Enclosing the natural occupation numbers of H₂AlCH₂

H₂AlCH₂ has the twofold axis z pointing from Al to C, and its two ends twisted by τ from the planar (yz) form. It has Al–H = 1.59 Å, Al–C = 1.93 Å, C–H′ = 1.10 Å, ∠HAlC = 119°, ∠H′CAl = 124° and τ = 0°. Ĥ is the Coulomb Hamiltonian of 9 electrons (14 more are frozen) in 9 orbitals: 6a₁² 2b₂² 7a₁² 3b₂² 2b₁¹ of Hartree–Fock (ROHF) in cc-pVDZ, and the lowest 4 of the 6 virtual combinations closest to the STO-3G space. Its rounded integrals define a finite-basis problem, not the continuum one. Energies are in mEh, with totals counted from E(ROHF) = −282.055 Eh. The spin-averaged Fock levels are 6a₁ −559 (42% on Al), 2b₂ −557 (51% on C), 7a₁ −436 (43% on C), 3b₂ −422 (70% on H), 2b₁ −134 (92% on C), 3b₁ 236 (91% on Al), 8a₁ 363 (53% on Al), 4b₂ 508 (52% on Al) and 9a₁ 537 (63% on Al). Percentages are uncertified weights of orbitals on sets of like atoms and, below, of vectors in excitations i → a of the ROHF determinant (only the largest are listed).

ψ is the lowest of 2168 ²B₁ states (in C₂v), and n₁ ≥ … ≥ n₉ are the eigenvalues of its spin-summed one-electron density matrix. Given sharp floors L under its energy and β under the next level, bound them from the energies E and occupations of trial states φ: configuration interaction truncated by excitation rank. Bounds are rounded outwards. Widths are taken from the printed bounds; other table entries, intermediate steps and diagnostics use unrounded values.

As an exception, sums of occupations come from their rounded bounds. The margin (±) from Weyl's inequality is rounded up.

The second ²B₁ level (90% 2b₁ → 3b₁), rounded down, is β = 286. A verified Cholesky factorization of Ĥ − β plus a rank-one term proves that only ψ lies below it (this step needs the whole matrix, and is not timed below). A converged Temple bound gives L ≈ −28.1024. By Eckart, the angle between φ and ψ has sin²θ ≤ (E − L)/(β − L). Half of any orbital's occupation is a probability, sin²α, and no measurement separates two states by more than their angle, so α moves by at most θ. By min–max this holds for each n_k.

CISD lies 0.63938 above L, so θ ≤ arcsin √(0.63938/314.102) ≈ 0.04514. Its n₆ = 0.0228 has α = 0.1070, so ψ's lies between 2 sin²(0.1070 − θ) and 2 sin²(0.1070 + θ), in [0.007, 0.046]. Its n₄ = 1.9834 has α = 1.4795, so ψ's lies between 2 sin²(1.4795 − θ) and 2 sin²(1.4795 + θ), in [1.962, 1.996]. Weyl's inequality with the trace distance gives only n₆ = 0.0228 ± 0.0903, which does not even prove it positive. The last column divides by the uncertified true n₆ = 0.0241.
φ | dimension | ms to find φ | E − L | θ ≤ | true θ (uncertified) | n₄ of φ | of ψ | n₆ of φ | of ψ | width/n₆
ROHF | 1 | <0.1 | 28.1 | 0.304 | 0.16 | 2 | [1.821, 2] | 0 | [0, 0.179] | 7.4
CIS | 14 | 0.2 | 27.8 | 0.302 | 0.16 | 1.9995 | [1.804, 2] | 0.0005 | [0, 0.196] | 8.1
CISD | 124 | 0.6 | 0.639 | 0.0452 | 0.019 | 1.9834 | [1.962, 1.996] | 0.0228 | [0.007, 0.046] | 1.6
CISDT | 528 | 10 | 0.332 | 0.0326 | 0.012 | 1.9829 | [1.968, 1.993] | 0.0234 | [0.011, 0.040] | 1.2
CISDTQ | 1267 | 150 | 0.00406 | 0.00360 | 0.0012 | 1.9823 | [1.9809, 1.9837] | 0.0241 | [0.0225, 0.0258] | 0.14
CISDTQ5 | 1896 | 540 | 0.000923 | 0.00172 | 0.00051 | 1.9823 | [1.9816, 1.9830] | 0.0241 | [0.0233, 0.0249] | 0.066

With CISDTQ5's θ ≤ 0.00172:
occupation | φ's natural orbital | in φ | α | in ψ
n₁ | 98% 2b₂ | 1.9989 | 1.5478 | [1.99877, 1.99910]
n₂ | 62% 6a₁ | 1.9897 | 1.4991 | [1.98924, 1.99023]
n₃ | 62% 7a₁ | 1.9834 | 1.4796 | [1.9827, 1.9841]
n₄ | 98% 3b₂ | 1.9823 | 1.4767 | [1.9816, 1.9830]
n₅ | 100% 2b₁ | 0.9978 | 0.7843 | [0.9943, 1.0012]
n₆ | 97% 8a₁ | 0.0241 | 0.1101 | [0.0233, 0.0249]
n₇ | 100% 4b₂ | 0.0104 | 0.0722 | [0.00992, 0.01092]
n₈ | 97% 9a₁ | 0.0078 | 0.0626 | [0.00740, 0.00827]
n₉ | 100% 3b₁ | 0.0055 | 0.0523 | [0.00510, 0.00583]

The weak occupations, from n₆ on, add up to [0.0457, 0.0500], while 9 less the others gives [0.042, 0.054]. Between 0.02 and 1.98, a common rule for choosing active orbitals, lie n₅ to n₆, and provably no others. Lowering L by 0.1 would widen n₆ to [0.016, 0.033], by 1 to [0.005, 0.055] and by 10 to [0, 0.160].

Varying Al–C, with new orbitals, CISDTQ5 gives:
Al–C | E − L | β − L | θ ≤ | n₄ of φ | of ψ | n₆ of φ | of ψ
1.70 Å | 0.000491 | 363 | 0.00117 | 1.9852 (3b₂) | [1.98480, 1.98560] | 0.0202 (8a₁) | [0.01970, 0.02064]
1.93 Å | 0.000923 | 314 | 0.00172 | 1.9823 (3b₂) | [1.9816, 1.9830] | 0.0241 (8a₁) | [0.0233, 0.0249]
2.30 Å | 0.00262 | 261 | 0.00317 | 1.9719 (7a₁) | [1.9704, 1.9735] | 0.0363 (8a₁) | [0.0346, 0.0381]
2.60 Å | 0.00459 | 228 | 0.00449 | 1.9484 (7a₁) | [1.9455, 1.9512] | 0.0582 (8a₁) | [0.0552, 0.0613]
3.10 Å | 0.00908 | 152 | 0.00773 | 1.8780 (7a₁) | [1.870, 1.886] | 0.1275 (8a₁) | [0.120, 0.136]

So n₆ rises at each step from 1.70 Å to 3.10 Å.